Stability against breakup of an exciton on a neutral double donor with hole mass 2 and electron mass 1 in a plane

Five point charges move in a continuous plane, with H = Σ pᵢ²/2mᵢ + Σᵢ<ⱼ qᵢqⱼ/rᵢⱼ and ħ = 1. Particles 1 to 5 have charges +2, +1, −1, −1, −1 and masses ∞, 2, 1, 1, 1. E is the bottom of the spectrum. No exclusion principle is imposed, as if identical particles were bosons or all had different internal states. Labels such as 13 name groups of particles. Is there a bound state, and by how much?

All bounds are rounded outwards (lower ones down, upper ones up), with T and the required −V rounded up. Percentages come from the printed numbers and, except the first trial function's, are rounded down.

By the HVZ theorem the continuum starts at the lowest breakup into two fragments. A trial energy proves binding only against lower bounds on those. A fragment with no attraction counts as 0, and a pair with attraction −g/r and ν = 1/mᵢ + 1/mⱼ has −2g²/ν. Triples are bounded below by a verified local energy (Barta) or by their pairs, and quadruples by a splitting into triples. Upper bounds come from Gaussians or from their own breakups. Rounded outwards:
13, 14, 15: g = 2, ν = 1, energy −8
23, 24, 25: g = 1, ν = 1.5, energy [−1.3334, −1.3333]
123, 124, 125: [−8.0138, −8.0000], not shown to be below its pair 13
134, 135, 145: [−11.9378, −11.8997], at least 48% below its pair 13
234, 235, 245: [−1.4961, −1.4861], at least 11% below its pair 23
1234, 1235, 1245: [−12.4555, −11.9473]
1345: [−13.5191, −12.9360]
2345: [−2.0048, −1.4861]

The breakups, up to symmetry, are:
fragments | their charges | energy
134 + 25 | 0, 0 | [−13.2712, −13.2330]
1345 + 2 | −1, +1 | [−13.5191, −12.9360]
1234 + 5 | +1, −1 | [−12.4555, −11.9473]
234 + 15 | −1, +1 | [−9.4961, −9.4861]
123 + 45 | +2, −2 | [−8.0138, −8.0000]
2345 + 1 | −2, +2 | [−2.0048, −1.4861]
345 + 12 | −3, +3 | 0
The threshold is in [−13.5191, −13.2330]. If the lowest breakup has oppositely charged fragments, their 1/r tail binds them. So it's enough to get below the breakups whose fragments aren't oppositely charged, which lie at or above −13.2712 (134 + 25).

A first trial function is exp(−Σ aᵢⱼrᵢⱼ²), with a₁₃ = a₁₄ = a₁₅ = 2.7, a₂₃ = a₂₄ = a₂₅ = 0.21 and the rest zero. Its kinetic energy is Σaν ≈ (3 × 2.7 × 1 + 3 × 0.21 × 1.5) ≈ 9.05. Each ⟨1/r⟩ is √(2π/Ω), where Ω is the pair's resistance in a network of conductances aᵢⱼ: Ω₁₂ = 1.711, Ω₁₃ = Ω₁₄ = Ω₁₅ = 0.3526, Ω₂₃ = Ω₂₄ = Ω₂₅ = 1.816, Ω₃₄ = Ω₃₅ = Ω₄₅ = 0.6873. The potential energy is 2 × 1.916 − 6 × 4.221 − 3 × 1.860 + 3 × 3.024 ≈ −18.00. The total, about −8.95, is 34% short of −13.5191.

Sums of such Gaussians, symmetrized and with every aᵢⱼ locally optimized as a random search adds terms, under a growing cap on their widths, give in ball arithmetic the upper bounds U. Margins are relative, and rounded down.
Gaussians | U | margin below −13.5191 | below −13.2330 (no proof) | seconds
1 | −11.87 | −12.2% | −10.4% | 0.04
4 | −13.94 | 3.11% | 5.34% | 0.2
12 | −14.58 | 7.84% | 10.1% | 1.1
35 | −14.7147 | 8.84% | 11.1% | 2.7
100 | −14.7368 | 9.00% | 11.3% | 11
300 | −14.7396 | 9.02% | 11.3% | 67

U first passes −13.5191 with four Gaussians. The system is bound, by at least 1.22. A separate splitting of H into triples gives E ≥ −17.781, so the binding energy is at most 4.55.

In the last trial state (⟨1/r⟩ is rounded so as to raise the energy, and ⟨r⟩ is uncertified):
pairs | qᵢqⱼ | ⟨1/r⟩ | ⟨r⟩ | ⟨r⟩ of the pair alone
12 | +2 | 2.0639 | 0.664 | –
13, 14, 15 | −2 | 5.8015 | 0.386 | 0.250
23, 24, 25 | −1 | 2.4678 | 0.700 | 0.750
34, 35, 45 | +1 | 2.8687 | 0.594 | –
Its potential energy is thus V ≤ −29.478, and its kinetic energy is found to be T ≤ 1.6455/m₂ + 4.6390/m₃ + 4.6390/m₄ + 4.6390/m₅. For other masses the same state, best dilated, gives E ≤ −V²/(4T). That proves binding if it's below each breakup whose fragments don't have opposite charges, since a 1/r tail binds any that do. For a fragment of three or more, lighter particles keep the lower bound, and ones f times as heavy at worst multiply it by f. For example:
change | T | E ≤ | those breakups ≥ | verdict
m₂ × 0.5 | 15.563 | −13.958 | −12.938 (134 + 25) | bound
m₂ × 0.9 | 14.832 | −14.646 | −13.224 (134 + 25) | bound
m₂ × 1.1 | 14.665 | −14.813 | −13.313 (134 + 25) | bound
m₃ × 0.5 | 19.379 | −11.209 | −13.272 (134 + 25) | undecided
m₃ × 0.9 | 15.256 | −14.239 | −13.272 (134 + 25) | bound
m₃ × 1.1 | 14.319 | −15.171 | −14.465 (134 + 25) | bound
m₃ × 2 | 12.421 | −17.489 | −25.209 (134 + 25) | undecided
m₃, m₄ and m₅ × 0.9 | 16.287 | −13.338 | −13.180 (134 + 25) | bound
m₃, m₄ and m₅ × 1.1 | 13.475 | −16.121 | −14.551 (134 + 25) | bound
m₃, m₄ and m₅ × 2 | 7.7813 | −27.917 | −25.876 (134 + 25) | bound
At the original masses it's enough that −V ≥ 28.233 > √(4 × 14.740 × 13.5191). The repulsions add up to at most 12.74 and can only raise thresholds, so they could all be 9.7% stronger.